A moment hierarchy for spins 5/2 on a cuboctahedron with capped triangles

All 20 sites have spin s = 5/2. H = Σ J Sᵢ·Sⱼ over 48 bonds:
J = 1 on the path 1–2–…–20, 1–13, 1–14, 2–4, 2–13, 2–14, 2–19, 3–19, 4–6, 4–11, 4–19, 5–11, 6–8, 6–11, 6–20, 7–20, 8–10, 8–15, 8–20, 9–15, 10–12, 10–13, 10–15, 11–13, 14–16, 14–17, 15–17, 17–19, 17–20, 18–20
It has 3.7×10¹⁵ states and 48 site symmetries. Enclose its ground-state energy E₀.

Bounds are rounded outwards (lower ones down, upper ones up). Gaps and percentages come from the printed bounds.

Luttinger–Tisza. As a matrix, J + diag(μ) ⪰ 0 for μ = 1 on {1,3,5,7,9,12,16,18} and 2 on {2,4,6,8,10,11,13,14,15,17,19,20}. Then H + ½Σ μSᵢ² is a sum of squares, and E₀ ≥ −½Σ μ s(s+1) = −½(8×1×8.75 + 12×2×8.75) ≥ −140.00. With s² instead, unentangled states have ⟨H⟩ ≥ −100.00.

Or split H into solvable pieces and their symmetry images, and add up the minima. S(A) sums the spins on the sites A:
  0.5 S(1,2,13,14)² ≥ 0 [8 images]
Subtract the squares' s(s+1) terms, 16×8.75 = 140. So E₀ ≥ −140.

From above, couple spins of sizes a and b to c (a ⊗ b → c), step by step. In a coupled state Sᵢ acts as gᵢS(A) (projection theorem), with g = 1 at first. Joining A to B adds the energy K times the product S(A)·S(B), where K = Σ J gᵢgⱼ over the bonds between them:
  Align S(1,17) to 5: g = 1/2.
  Align S(2,12) to 5: g = 1/2.
  Align S(3,13) to 5: g = 1/2.
  Align S(4,20) to 5: g = 1/2.
  Align S(5,10) to 5: g = 1/2.
  Align S(6,19) to 5: g = 1/2.
  Align S(7,15) to 5: g = 1/2.
  Align S(8,16) to 5: g = 1/2.
  Align S(14,18) to 5: g = 1/2.
  S(7,15) with S(8,16), 5 ⊗ 5 → 0: product (0 − 30 − 30)/2 = −30, K = 3×1×(1/2)×(1/2) = 0.75, energy −22.5.
  S(5,10) with S₉, 5 ⊗ 5/2 → 5/2: product (8.75 − 30 − 8.75)/2 = −15, K = 1×(1/2) = 0.5, energy −7.5; g scales by (30 − 15)/8.75 = 12/7 and −5/7.
  S(1,17) with S(14,18), 5 ⊗ 5 → 0: product (0 − 30 − 30)/2 = −30, K = 3×1×(1/2)×(1/2) = 0.75, energy −22.5.
  S(2,12) with S(3,13), 5 ⊗ 5 → 0: product (0 − 30 − 30)/2 = −30, K = 3×1×(1/2)×(1/2) = 0.75, energy −22.5.
  S(5,9,10) with S₁₁, 5/2 ⊗ 5/2 → 0: product (0 − 8.75 − 8.75)/2 = −8.75, K = 2×1×(6/7) = 12/7, energy −15.
  S(4,20) with S(6,19), 5 ⊗ 5 → 0: product (0 − 30 − 30)/2 = −30, K = 4×1×(1/2)×(1/2) = 1, energy −30.
So E₀ ≤ −3×22.5 − 7.5 − 15 − 30 = −120, with S = 0.

Matrix-product states of spin 0 keeping 10, 30, 100 and 300 multiplets (120 s) certify E₀ ≤ −119.08, −121.99, −123.08 and −123.45. From below, minimize ⟨H⟩ over moments that obey ⟨O†O⟩ ≥ 0 for O in a growing span of operators, and two commutator conditions that any ground state meets. Quadratics are Sᵢ·Sⱼ, Sᵢ×Sⱼ and the symmetric traceless tensors SᵢᵃSⱼᵇ (also with i = j). Gaps are relative to the best trial energy, −123.45:
  the identity and the 20 spins, which is Luttinger–Tisza with the best μ (10 moments, <0.1 s): E₀ ≥ −140.00, gap 13%
  + quadratics on the 48 bonds (128 moments, 0.2 s): E₀ ≥ −129.51, gap 4.9%
  + quadratics on 144 pairs within distance 2 (434 moments, 1 s): E₀ ≥ −129.08, gap 4.6%
  + quadratics on all 190 pairs (474 moments, 2 s): E₀ ≥ −128.98, gap 4.5%
  + ⟨[H, Sᵢ·Sⱼ×Sₖ]⟩ = 0 (474 moments, 2 s): E₀ ≥ −128.95, gap 4.5%
  + ⟨[O†, [H, O]]⟩ ≥ 0 (474 moments, 4 s): E₀ ≥ −127.81, gap 3.5%
  + Sᵢ(Sⱼ·Sₖ) and Sᵢ·Sⱼ×Sₖ on connected sites (3275 moments, 44 s): E₀ ≥ −126.40, gap 2.4%
So −6.320 ≤ E₀/20 ≤ −6.172. Entanglement gains at least −100 + 123.45 = 23.45, and the enclosure's width, 2.95, is 13% of that.

The quadratics gain 11.02 in reaching −128.98. That bound falls to −132.74 (34% of the gain lost) without Sᵢ·Sⱼ, falls to −140.00 (100% of the gain lost) without Sᵢ×Sⱼ and barely changes without the tensors.

Uncertified mean ⟨Sᵢ·Sⱼ⟩ in the last relaxation (trial state in brackets), for 160 of the 190 pairs:
  distance 1: −2.93 (−2.71) on 24 pairs like 1–2, −2.33 (−2.44) on 24 pairs like 2–4
  distance 2: 0.73 (1.54) on 12 pairs like 1–3, 0.87 (0.34) on 48 pairs like 1–4, 0.42 (1.49) on 24 pairs like 2–6, 0.71 (0.28) on 12 pairs like 2–11
  distance 3: −2.06 (−2.26) on 12 pairs like 1–5
  distance 4: −1.04 (−4.64) on 4 pairs like 1–7
The pieces' gap of 13% arises as the trial state's unrounded correlations give 0.5 S(1,2,13,14)² ≈ 2.1 against 0.

With ⟨H⟩ at most the trial energy, quadratics and commutators certify that in any ground state ⟨Sᵢ·Sⱼ⟩, averaged over the 24 pairs like 2–4, is in [−3.19, −1.24], out of [−8.75, 6.25]. Likewise S(S+1) ≤ 153.5, so the total spin is at most 11.